The best order of 6 unequal ions in a quartic well

6 classical particles move on the x axis: 4 of kind A (charge q = 1, trap energy 0.25x⁴) and 2 of kind B (charge q = 4, trap energy x⁴). A pair at distance r adds qq′/r. Find the order in the ground state, and enclose its energy E₀.

Bounds, including the cost of other orders, are rounded outwards (lower ones down, upper ones up), and the closest rival's energy down and its slack up. Percentages come from the printed bounds.

In a fixed order each pair energy is convex in x′ − x, so it lies above its tangent at trial positions, a constant force qq′/r². The particles then decouple. With G the net force on one from the others, minimizing qx⁴/4 − Gx gives E ≥ E_trial − Σ [qx⁴/4 − Gx + ¾(G⁴/q)^(1/3)] for that whole order. Take ABAABA at −1.922, −1.107, −0.262, 0.262, 1.107, 1.922. For each later particle, a row gives the distance, the pair energy and the force on that particle.
A₁ | 0.815, 4.90798, 6.0221 | 1.66, 0.60241, 0.3629 | 2.184, 0.45788, 0.2096 | 3.029, 1.32057, 0.436 | 3.844, 0.26015, 0.0677
B₂ | 0.845, 4.73373, 5.602 | 1.369, 2.92184, 2.1343 | 2.214, 7.22674, 3.2641 | 3.029, 1.32057, 0.436
A₃ | 0.524, 1.9084, 3.642 | 1.369, 2.92184, 2.1343 | 2.184, 0.45788, 0.2096
A₄ | 0.845, 4.73373, 5.602 | 1.66, 0.60241, 0.3629
B₅ | 0.815, 4.90798, 6.0221
particle | G | qx³ | slack
A₁ | −7.0983 | −7.1 | 1.3×10⁻⁷
B₂ | −5.4143 | −5.4263 | 4.9×10⁻⁶
A₃ | −0.021 | −0.018 | 2.1×10⁻⁵
A₄ | 0.021 | 0.018 | 2.1×10⁻⁵
B₅ | 5.4143 | 5.4263 | 4.9×10⁻⁶
A₆ | 7.0983 | 7.1 | 1.3×10⁻⁷
The rows' pair energies sum to 7.54899 + 16.20288 + 5.28812 + 5.33614 + 4.90798, and the trap adds 9.82893. The minimum for ABAABA is therefore in [49.1129, 49.1131].

trial for ABAABA | lower | upper | gap/E₀
equal spacing 0.8 from −2, matched to the equilibrium | 39 | 50 | 22%
equilibrium rounded to 0.1 | 45.3 | 49.2 | 7.9%
equilibrium rounded to 0.01 | 49.071 | 49.115 | 0.090%
equilibrium rounded to 0.001 | 49.112958 | 49.113011 | 0.00011%

The closest rival, ABAAAB, taken at −1.935, −1.128, −0.31, 0.185, 0.673, 1.47, has the unbalanced forces 0.0098, −0.0189, 0.0079, −0.004, 0.0123, −0.0085, so it can't go below its energy less its slack, 49.230 − 0.001 = 49.229. Certifying all 9 orders (up to reflection) at their equilibria, in interval arithmetic, took 0.01 s.
rank | order | spacings | E, at least
1 | ABAABA | 0.82, 0.84, 0.52, 0.84, 0.82 | 49.113006
2 | ABAAAB | 0.81, 0.82, 0.49, 0.49, 0.80 | 49.230
3 | BAAAAB | 0.78, 0.47, 0.47, 0.47, 0.78 | 49.418
4 | AABABA | 0.48, 0.78, 0.91, 0.89, 0.82 | 49.606
5 | AABAAB | 0.48, 0.77, 0.86, 0.51, 0.82 | 49.628
6 | AAABAB | 0.46, 0.45, 0.79, 0.89, 0.85 | 50.15
7 | AABBAA | 0.48, 0.79, 1.36, 0.79, 0.48 | 50.29
8 | AAABBA | 0.47, 0.46, 0.81, 1.32, 0.83 | 50.31
9 | AAAABB | 0.46, 0.44, 0.46, 0.83, 1.25 | 50.53
The first equilibrium's energy is at most 49.113007. So 49.113006 ≤ E₀ ≤ 49.113007, and the ground state is ABAABA. Any inequivalent order costs at least 0.11 more, about 0.22% of E₀.